Dicke model of 5 qubits with a direct dipole coupling

N = 5 qubits with Pauli matrices X, Y, Z couple to an untruncated mode through q = a + a† and y = ΣXᵢ/√N. In units of a's quantum,
H = a†a + 0.75ΣZᵢ + 0.6qy + 0.5y².
Enclose the ground energy E over all spin sectors, and ⟨q²⟩.

Bounds and percentage ranges are rounded outwards (lower ends down, upper ends up), and product states' energies are rounded up. Gaps and percentage errors come from the printed numbers.

With |A|² = A†A, a†a = |a − a†|²/4 + q²/4 − 1/2, so the commuting coordinates x = (q, y) have the potential xᵀKx/4, with K = [1, 1.2; 1.2, 2]. The qubits' splitting is Δ = 1.5. If their total spin were an oscillator (Holstein–Primakoff), the squared frequencies would be the eigenvalues of diag(1, 1.5)(K + diag(0, 1.5)), so z² − 6.25z + 3.09 = 0 and z ≈ 0.541, 5.71. The unrounded roots estimate E as (Σ√z − 2.5)/2 − 3.75 ≈ −3.4374957. A product state with ⟨X⟩ = 0, and each mode in its best Gaussian state, gives E ≤ −3.2500. Ritz's method on 486 permutation-symmetric states about it gives E ≤ −3.4338, a gain of C ≈ 0.184.

From below, subtract |A|²/4 for one operator A on each mode and each qubit, as if the ground state were a Gaussian in x.
For a: A = (a − a†) + 0.87q + 0.4y. Its commutator leaves (0.87 − 1)/2 = −0.065.
For a qubit: A = −icY + 1.12(X − y/√5) + (0.48q + 1.75y)/√5. Its own X has the weight 1.12 + (1.75 − 1.12)/5 = 1.246, so c = 1.5/1.246 ≈ 1.20385 makes the commutator supply 0.75Z. In the sum over the group, Σ(X − y/√N)² = N − y² and its cross terms cancel, so the group costs 5(c² + 1.12²)/4 ≤ 3.3796.
Let W's rows be the linear forms in x that end each A. What is left of K is
K + diag(0, 1.12²) − WᵀW = [0.0127, 0.012; 0.012, 0.0319].
That is positive semidefinite, with the nonzero pivots 0.013, 0.021, so E ≥ −0.065 − 3.3796 = −3.4446.

With more digits, and with parts of W left out:
restriction | lower bound | gap/C | time
no x in the mode's A (adiabatic) | −3.847 | 2.2 | 10 ms
W diagonal | −3.978 | 3.0 | 10 ms
no q in the qubits' A | −3.620 | 1.0 | 10 ms
no y in the mode's A | −3.475 | 0.22 | 10 ms
no restriction | −3.4363 | 0.014 | 10 ms
The oscillator estimate is too low by 0.64% to 2.1% of C.

Re-optimized squares give H + 0.05q² ≥ −3.3759 and H − 0.05q² ≥ −3.5088. Subtracting E ≤ −3.4338 and dividing shows 1.158 ≤ ⟨q²⟩ ≤ 1.5 in the ground state, where a's vacuum has 1.

With one thing changed, and C taken afresh in each row:
change | product state's ⟨X⟩ | its energy | oscillator estimate | E | gap/C
mode–qubit couplings × 0.25 | 0 | −3.2500 | −3.3589 | [−3.3514, −3.3502] | 0.012
× 0.5 | 0 | −3.2500 | −3.3728 | [−3.3664, −3.3650] | 0.012
× 0.75 | 0 | −3.2500 | −3.3979 | [−3.3933, −3.3915] | 0.013
× 1.5 | 0.404 | −3.264 | −3.631 | [−3.660, −3.633] | 0.073
× 2 | 0.933 | −5.376 | unstable | [−5.626, −5.419] | 4.8
each N × 4 | 0 | −14.50000 | −14.68750 | [−14.68722, −14.68662] | 0.0032
each N × 20 | 0 | −74.50000 | −74.68750 | [−74.68745, −74.68732] | 6.9e-4